Casimir inequalities for the spin-(3/2, 1, 3/2) Heisenberg three-leg ladder

Each cell n ∈ ℤ has spins aₙ, bₙ and cₙ of lengths 3/2, 1 and 3/2 (ħ = 1), and

H = Σₙ [2 (aₙ·aₙ₊₁ + bₙ·bₙ₊₁ + cₙ·cₙ₊₁) + 3 (aₙ·bₙ + bₙ·cₙ)].

Bound the ground-state energy per cell, e, in exact rationals by adding angular momenta.

Bounds are rounded outwards (lower ones down, upper ones up), but a fraction's decimal after ≈ is rounded to the nearest. The gap and percentages come from the printed bounds, and the one after “at most” is rounded up.

Averaged over n, let x = ⟨aₙ·aₙ₊₁ + cₙ·cₙ₊₁⟩/2, y = ⟨bₙ·bₙ₊₁⟩ and z = ⟨aₙ·bₙ + bₙ·cₙ⟩/2, so that e = 4x + 2y + 6z. A block here is two groups of spins, with one coupling inside each and one between them. The pairs in a group of total length A add up to [A(A + 1) − Σs(s + 1)]/2, and groups of lengths A ≥ B have a scalar product in [−B(A + 1), AB]. A block's lowest level, averaged over its images under the lattice's symmetries, is a linear inequality on the means, and a linear program combines these.

Single bonds give x ≥ −15/4, y ≥ −2 and z ≥ −5/2, so e ≥ −15 − 4 − 15 = −34.

Blocks of three spins:
- a₂·(a₁ + a₃) ≥ −3/2×(3 + 1), so x ≥ −3 (the last optimum had −15/4).
- b₁·(c₁ + b₂) ≥ −1×(5/2 + 1), so y + z ≥ −7/2 (was −9/2).
- b₁·(a₁ + c₁) ≥ −1×(3 + 1), so z ≥ −2 (was −5/2).
Then e = 4x + 2(y + z) + 4z ≥ −12 − 7 − 8 = −27. An optimal point is x = −3, y = −3/2, z = −2.

Blocks of four spins:
- a₂·(a₁ + b₂ + a₃) ≥ −3/2×(4 + 1), so 2x + z ≥ −15/2 (was −8).
- b₁·(a₁ + c₁ + b₂) ≥ −1×(4 + 1), so y + 2z ≥ −5 (was −11/2).
Then e = 2(2x + z) + 2(y + 2z) ≥ −15 − 10 = −25. An optimal point is x = −17/6, y = −4/3, z = −11/6. Such blocks of five or six gain nothing in x, y and z alone.

All two-group blocks of up to six among seven consecutive spins (ordered a₁, b₁, c₁, a₂, …), with 10 unknowns, stay at −25.

From above, take products of blocks in which two groups at full length are coupled to their least total spin. The projection theorem gives the moments, and a bond between blocks has their product. Periods of 1, 2 and 3 cells were searched.
- Single spins, repeated every two cells: point a₁, c₁, b₂ up and b₁, a₂, c₂ down. Then x = −9/4, y = −1 and z = −3/2, so e ≤ −20.
- Pairs: nothing lower was found.
- Up to five spins, repeated every two cells: couple b₁ + a₂ + c₂ (spin 4) with b₂ to total spin 3, pointing down, so that, for example, ⟨b₁·b₂⟩ = −5/4, ⟨a₂·b₂⟩ = −15/8, ⟨bᶻ₁⟩ = −15/16, ⟨aᶻ₂⟩ = −45/32 and ⟨bᶻ₂⟩ = 3/4; point a₁, c₁ up. Then x = −135/64, y = (−5/4 − 45/64)/2 = −125/128 and z = (−2×45/32 − 2×15/8)/4 = −105/64, so e ≤ −1295/64 ≈ −20.2344.

Numerically, weighted clusters of 7 spins certify e ≥ −25.162 (0.1 s for the best cluster tried), and a matrix-product state of bond dimension 32 certifies e ≤ −23.332 (1 s). The gap between the rational bounds −25 and −1295/64 is 4.7656, about 20% of |e| ≈ 23.332. By the numerical bounds, the rational lower bound's own error is at most 36% of that gap.

The matrix-product state has x = −2.588, y = −1.012 and z = −1.826 (uncertified). Its excess over −25, which includes its own error, is the sum of each inequality's slack times its multiplier:

inequality | slack | multiplier | product
2x + z ≥ −15/2 | 0.498 | 2 | 0.996
y + 2z ≥ −5 | 0.336 | 2 | 0.672

These products, from the rounded means, add up to 1.668.

With coupling J on the z bonds, e = 4x + 2y + 2Jz. Other blocks then matter too:
- b₂·(b₁ + b₃) ≥ −1×(2 + 1), so y ≥ −3/2.
- b₂·(b₁ + a₂ + c₂ + b₃) ≥ −1×(5 + 1), so y + z ≥ −3.
- b₂·(b₁ + a₂ + b₃) ≥ −1×(7/2 + 1), so 2y + z ≥ −9/2.

J | optimal x, y, z | e ≥
0 to 2 | −3, −3/2, −3/2 | −15 − 3J
2 to 8 | −11/4, −1, −2 | −13 − 4J